Quenched free energy of a disordered Widom–Rowlinson chain

Two species share an infinite chain, one particle to a site, and unlike ones may not be neighbours. A step adds a site, with weight u or v for a particle of the first or second species, or w if it is empty. Steps are independently of type A with (u, w) = (3, 1) or B with (u, w) = (2, 6), with probabilities 3/4 and 1/4, and v = 1 throughout. Bound γ = lim ⟨ln Z⟩/N = −βf per step.

Bounds are rounded outwards (lower ones down, upper ones up), as are the least and greatest ratios below. Gaps come from the printed numbers.

The state is the last site: empty, first or second species. From the old state (row) to the new (column), the transfer matrices are A = [1 3 1; 1 3 0; 1 0 1] and B = [6 2 1; 6 2 0; 6 0 1].

By Jensen, averaging Z itself bounds γ from above: (3/4)A + (1/4)B = [9 11 4; 9 11 0; 9 0 4]/4 has the characteristic polynomial 16λ³ − 96λ² + 44λ + 99 and top eigenvalue 5.2521, so γ ≤ 1.6587. Multiplying each type's matrix by some c > 0 only adds ⟨ln c⟩ to γ, but can improve this annealed bound (Morita). Annealing shifts the types' frequencies to 0.585 and 0.415, and c = (2, 1) counters that. It gives [12 20 7; 12 20 0; 12 0 7]/4, with eigenvalue 8.3189, and subtracting (3/4) ln 2 leaves γ ≤ 1.5987. Such weights on runs of 2, 3 and 4 steps give 1.598161, 1.5981361 and 1.5981356. From below, ln Z is convex in the entries' logarithms, so each entry may be replaced by its geometric mean: [1.5651 2.7108 1; 1.5651 2.7108 0; 1.5651 0 1] has eigenvalue 4.4532, and γ ≥ 1.4936.

End the product of matrices with the column e = (2, 2, 1), which doesn't change γ. A step M after the k steps W multiplies Z by a weighted mean of the ratios of WMe's components to We's, whatever came earlier. So the mean logarithms of the least and greatest ratio bound γ.
k = 0: Ae = (9, 8, 3): 3 to 9/2; Be = (17, 16, 13): 8 to 13. So (3/4) ln 3 + (1/4) ln 8 ≤ γ ≤ (3/4) ln(9/2) + (1/4) ln 13, or 1.343 ≤ γ ≤ 1.770.
k = 1: AAe = (36, 33, 12): 4 to 33/8; ABe = (78, 65, 30): 65/8 to 10; BAe = (73, 70, 57): 73/17 to 57/13; BBe = (147, 134, 115): 67/8 to 115/13. So (9/16) ln 4 + (3/16) ln(65/8) + (3/16) ln(73/17) + (1/16) ln(67/8) ≤ γ ≤ (9/16) ln(33/8) + (3/16) ln 10 + (3/16) ln(57/13) + (1/16) ln(115/13), or 1.578 ≤ γ ≤ 1.643.
k = 2: AAAe = (147, 135, 48): 4 to 45/11; AABe = (303, 273, 108): 91/11 to 9; ABAe = (340, 283, 130): 13/3 to 170/39; ABBe = (664, 549, 262): 549/65 to 131/15; BAAe = (294, 282, 228): 4 to 141/35; BABe = (628, 598, 498): 299/35 to 166/19; BBAe = (635, 578, 495): 99/23 to 635/147; BBBe = (1265, 1150, 997): 575/67 to 997/115. So 1.585 ≤ γ ≤ 1.612.
k = 3: AAAAe = (600, 552, 195): 65/16 to 184/45; AAABe = (1230, 1122, 411): 374/45 to 137/16; AABAe = (1319, 1189, 470): 235/54 to 4.356; AABBe = (2573, 2311, 926): 8.465 to 463/54; ABAAe = (1368, 1140, 522): 261/65 to 4.029; ABABe = (2920, 2422, 1126): 8.558 to 563/65; ABBAe = (2864, 2369, 1130): 565/131 to 4.316; ABBBe = (5712, 4715, 2262): 8.588 to 8.634; BAAAe = (1200, 1152, 930): 155/38 to 192/47; BAABe = (2472, 2364, 1926): 394/47 to 321/38; BABAe = (2736, 2606, 2170): 684/157 to 4.358; BABBe = (5344, 5082, 4246): 8.498 to 8.527; BBAAe = (2556, 2328, 1992): 664/165 to 4.028; BBABe = (5462, 4964, 4266): 146/17 to 474/55; BBBAe = (5461, 4966, 4305): 4.316 to 4.319; BBBBe = (10887, 9890, 8587): 43/5 to 8.613. The unrounded ratios give 1.5952 ≤ γ ≤ 1.6025.

Gaps are relative to the plain annealed bound's excess over the last row's midpoint, 0.0606.
k | sequences | γ ≥ | γ ≤ | gap | time
3 | 16 | 1.5952 | 1.6025 | 12% | <0.01 s
4 | 32 | 1.5971 | 1.5995 | 4.0% | <0.01 s
5 | 64 | 1.59785 | 1.59854 | 1.1% | <0.01 s
6 | 128 | 1.59804 | 1.59826 | 0.36% | <0.01 s
7 | 256 | 1.598108 | 1.598173 | 0.11% | <0.01 s
8 | 512 | 1.598127 | 1.598147 | 0.033% | <0.01 s
10 | 2,048 | 1.5981346 | 1.5981365 | 0.0031% | 0.01 s
12 | 8,192 | 1.59813535 | 1.59813553 | 0.00030% | 0.05 s

The periodic chain AABA = [155 444 121; 139 402 107; 56 156 46] grows at 1.5986 per step, above γ. Long pure stretches, with eigenvalues 4.0861 and 5 + √13, give 1.5938, below γ.